The transverse-field Ising model on a 12-site fragment of the face-centred cubic lattice, at Γ = 1.5

With Pauli matrices on 12 sites, H = C − Γ Σ Xᵢ and C = Σ J ZᵢZⱼ over 23 bonds:
J = 1 on the path 4–5–…–9, 1–2, 1–6, 1–7, 2–3, 2–7, 2–8, 2–9, 3–8, 3–9, 4–10, 4–11, 5–10, 5–11, 6–11, 6–12, 7–12, 10–11, 11–12
Bound the lowest energy E₀.

Bounds are rounded outwards (lower ones down, upper ones up), and the values g(b) are rounded down before they are summed. Errors come from the printed bounds.

C is least, −11, in 2 configurations, such as {1,3,5,7,9,11} down, which frustrates 1–7, 2–8, 3–9, 4–10, 5–11, 6–12. So −11 − 12×1.5 = −29 ≤ E₀ ≤ −18, the energy with every X = 1. Give each site half of its bonds' energy, of size at most ½Σ|J|. Xᵢ anticommutes with that, so E₀ ≥ −6×√(1.5² + 1.5²) − 2×√(1.5² + 2²) − 4×√(1.5² + 2.5²) ≥ −29.390. That ignores frustration. Sharing out only 0.4C, and bounding the rest by C's minimum, E₀ ≥ −0.6×11 − 6×√(1.5² + 0.6²) − 2×√(1.5² + 0.8²) − 4×√(1.5² + 1²) ≥ −26.905.

No off-diagonal element is positive, so E₀ ≥ min Hψ/ψ over configurations, for any ψ > 0 (Barta). Take ψ = r^(C/2) with r = 0.789. If flipping site i raises C by 2bᵢ, then Hψ/ψ = Σ g(bᵢ) with g(b) = −b/2 − 1.5×0.789ᵇ, which is at least −2.959 at b = 5, −2.582 at 4, −2.237 at 3, −1.934 at 2, −1.684 at 1, −1.5 at 0, −1.402 at −1, −1.41 at −2, −1.554 at −3, −1.871 at −4, −2.406 at −5. The worst configuration at each value of C:
C | configurations | down spins of the worst | Hψ/ψ
−11 | 2 | {1,3,5,7,9,11} | 4g(3) + 2g(2) + 6g(1) ≥ −22.92
−9 | 46 | {2,4,6,8,10} | g(5) + g(3) + 2g(2) + 7g(1) + g(−1) ≥ −22.254
−7 | 238 | {1,3,7,9,11} | g(5) + 2g(3) + g(2) + 5g(1) + 2g(−1) + g(−2) ≥ −22.001
−5 | 560 | {2,4,6,10} | 2g(5) + g(2) + 4g(1) + 4g(−1) + g(−2) ≥ −21.606
−3 | 754 | {1,5,7,11} | 3g(3) + g(2) + 4g(1) + g(−1) + g(−2) + 2g(−3) ≥ −21.301
−1 | 700 | {2,6,8} | g(5) + g(3) + g(2) + 4g(1) + g(−1) + g(−2) + 3g(−3) ≥ −21.34
1 | 566 | {2,3,4,6…10} | 2g(3) + g(2) + 4g(1) + g(−1) + 3g(−3) + g(−4) ≥ −21.079
3 | 448 | {1,3,7,9} | 2g(3) + g(2) + 3g(1) + 2g(−1) + 2g(−3) + g(−4) + g(−5) ≥ −21.649
5 | 310 | {3,7,9} | g(5) + g(2) + 3g(1) + 2g(−1) + 3g(−3) + g(−4) + g(−5) ≥ −21.688
7 | 192 | {4,6} | g(5) + g(3) + g(0) + 4g(−1) + 3g(−3) + g(−4) + g(−5) ≥ −21.243
9 | 138 | {2,8} | g(3) + g(2) + 2g(1) + 2g(−1) + 3g(−3) + g(−4) + 2g(−5) ≥ −21.688
11 | 80 | {2,3} | g(3) + 2g(1) + g(0) + g(−1) + 4g(−3) + g(−4) + 2g(−5) ≥ −21.406
13 | 22 | {2} | g(5) + 3g(−1) + g(−2) + 4g(−3) + g(−4) + 2g(−5) ≥ −21.474
15 | 20 | {3,9} | 2g(1) + g(0) + g(−1) + 4g(−3) + g(−4) + 3g(−5) ≥ −21.575
17 | 18 | {3} | g(3) + g(−1) + g(−2) + 5g(−3) + g(−4) + 3g(−5) ≥ −21.908
23 | 2 | {} | 6g(−3) + 2g(−4) + 4g(−5) ≥ −22.69
So Barta's bound is E₀ ≥ −22.92.

The eigenvector certifies −20.58016 ≤ E₀ ≤ −20.58015. It has mean X ≈ 0.89, and weight ≈ 0.013 on the 2 minima of C. Optimized Barta and Rayleigh bounds, with sizes counted after symmetry, and errors from that upper end relative to the 2.58015 that it gains below −18:
  log ψ ∝ C (1 parameter): −22.894 (90%) and −20.495 (3.3%)
  a weight per bond (10 parameters): −21.762 (46%) and −20.524 (2.2%)
  + ZᵢZⱼ at distance 2 (18 parameters, 0.1 s): −21.044 (18%) and −20.5730 (0.28%)
  + all ZᵢZⱼ (26 parameters, 0.2 s): −20.938 (14%) and −20.5773 (0.11%)
  + any function of each bᵢ (36 parameters, 0.4 s): −20.684 (4.0%) and −20.5796 (0.021%)
Minimizing ⟨H⟩ subject only to ⟨O†O⟩ ≥ 0 needs no enumeration. It gives −20.796 (8.4%; 83 moments) with O spanned by 1 and single Paulis, −20.796 (8.4%; 223 moments) with bond ZZ too and −20.5863 (0.24%; 1608 moments, 2 s) with all bond strings.

The two simple lower bounds at other fields, each retuned, with wC shared out among the sites and the rest bounded by C's minimum:
Γ | w | anticommutation ≥ | r | Barta ≥ | E₀ ≤
0.25 | 0.05 | −13.68 | 0.55 | −12.15 | −11.26
1 | 0.25 | −21.62 | 0.7331 | −18.05 | −15.50
3 | 0.8 | −42.81 | 0.8694 | −39.08 | −37.50
10 | 1 | −122.30 | 0.9536 | −121.11 | −120.52